Consistent marginals for the spin-½ Heisenberg J₁–J₂ chain with a field along x

Each site n ∈ ℤ has a spin Sₙ of length ½ (ħ = 1), and

H = Σₙ [Sₙ·Sₙ₊₁ − Sₙ·Sₙ₊₂ − 0.25 Sˣₙ].

Bound the ground-state energy per site, e, by requiring a cluster's density matrix to look translation invariant.

Gaps and percentages come from the printed, rounded numbers, unless stated otherwise.

On S₁…S₅, sharing each term equally among its copies gives

K = (1/4) (S₁·S₂ + S₂·S₃ + S₃·S₄ + S₄·S₅) − (1/3) (S₁·S₃ + S₂·S₄ + S₃·S₅) − (1/20) (Sˣ₁ + Sˣ₂ + Sˣ₃ + Sˣ₄ + Sˣ₅),

whose translates add up to H. The lowest of the 32 levels of K is −0.72602. So e ≥ −0.7261 (bounds are verified and rounded outwards). Averaged over translations, the true state has the same reduced density matrix (marginal) on S₁…S₄ and S₂…S₅, and minimizing ⟨K⟩ under that condition raises the bound to −0.6938. To see what matters, each row below requires one more operator to have the same mean on all its copies in the cluster. Each was picked for its gain and simplicity, from up to 13 tried at that step.

operator | copies' means in the previous optimal density matrix | e ≥ | part of the full gain so far | lost if only this row is dropped (from unrounded values)
SˣₙSˣₙ₊₁Sˣₙ₊₂ | −0.09, 0.04, −0.09 | −0.7039 | 69% | 2%
Sₙ·Sₙ₊₁ | −0.51, −0.42, −0.42, −0.51 | −0.6981 | 87% | 22%
Sˣₙ | 0.042, 0.039, 0.009, 0.039, 0.042 | −0.6972 | 89% | 6%
SᶻₙSˣₙ₊₁Sᶻₙ₊₃ | −0.001, −0.007 | −0.6968 | 91% | 3%
SˣₙSʸₙ₊₁Sʸₙ₊₂ | −0.009, −0.009, −0.013 | −0.6960 | 93% | 3%

The multipliers of these conditions add terms that cancel between translates. Rounded, they give the certificate

K′ = 0.165 S₁·S₂ + 0.33 S₂·S₃ + 0.335 S₃·S₄ + 0.17 S₄·S₅ − 0.335 S₁·S₃ − 0.33 S₂·S₄ − 0.335 S₃·S₅ + 0.01 Sˣ₁ + 0.03 Sˣ₂ − 0.19 Sˣ₃ − 0.075 Sˣ₄ − 0.025 Sˣ₅ − 0.225 Sˣ₁Sˣ₂Sˣ₃ + 0.245 Sˣ₂Sˣ₃Sˣ₄ − 0.02 Sˣ₃Sˣ₄Sˣ₅ + 0.24 Sᶻ₁Sˣ₂Sᶻ₄ − 0.24 Sᶻ₂Sˣ₃Sᶻ₅ + 0.23 Sˣ₁Sʸ₂Sʸ₃ + 0.125 Sˣ₂Sʸ₃Sʸ₄ − 0.355 Sˣ₃Sʸ₄Sʸ₅.

The lowest of the 32 levels of K′ is −0.69642. So e ≥ −0.6965. The last row's −0.6960 uses the multipliers before rounding, and the full −0.6938 uses all the conditions, in separate certificates.

Matrix-product states of bond dimension χ give e ≤ −0.618 (χ = 2), −0.645 (χ = 4) and −0.649 (χ = 8 to 32). The best product state found has −0.508, so the correlation energy is about 0.141. The table's three lower bounds impose no condition, equal means for the terms of H, and equal marginals. The gap from the third to −0.649 is given relative to the correlation energy.

cluster | states | no condition | terms of H | marginals | gap | time
S₁S₂S₃ | 8 | −19/24 | −0.755 | −0.755 | 75% | 0.3 s
S₁…S₄ | 16 | −0.764 | −0.75 | −0.75 | 72% | 0.02 s
S₁…S₅ | 32 | −0.7261 | −0.698 | −0.6938 | 32% | 0.03 s
S₁…S₆ | 64 | −0.714 | −0.6938 | −0.6938 | 32% | 0.1 s
S₁…S₇ | 128 | −0.703 | −0.677 | −0.673 | 17% | 3 s

Hence −0.673 ≤ e ≤ −0.649. The lower bound comes from the marginals on S₁…S₇, by a separate certificate that is not printed. On S₁…S₇, operators outside H close 14% of the gap left at −0.677.

uncertified mean (a selection) | optimum on 5 spins | on 7 | trial state
Sₙ·Sₙ₊₁ | −0.457 | −0.443 | −0.427
Sₙ·Sₙ₊₂ | 0.237 | 0.230 | 0.218
Sˣₙ | 0.000 | 0.000 | 0.022

The optimum has entropy 1.00 bits on S₁…S₅ but 1.34 on S₁…S₄, a drop that no translation-invariant state can have. On S₁…S₇ the drop is 0.38 bits.

With coefficient g on O = Sˣₙ, equal marginals within S₁…S₆ and freshly optimized trial states with χ ≤ 16 give:

g | e ≥ | e ≤ | product state | gap | ⟨O⟩ at the optimum | in the trial state
−0.125 | −0.694 | −0.647 | −0.502 | 32% | 0.000 | 0.010
−0.25 | −0.6938 | −0.649 | −0.508 | 32% | 0.000 | 0.022
−0.375 | −0.694 | −0.653 | −0.518 | 30% | 0.000 | 0.037
−0.5 | −0.694 | −0.659 | −0.531 | 27% | 0.000 | 0.056
−0.75 | −0.701 | −0.678 | −0.570 | 21% | 0.133 | 0.101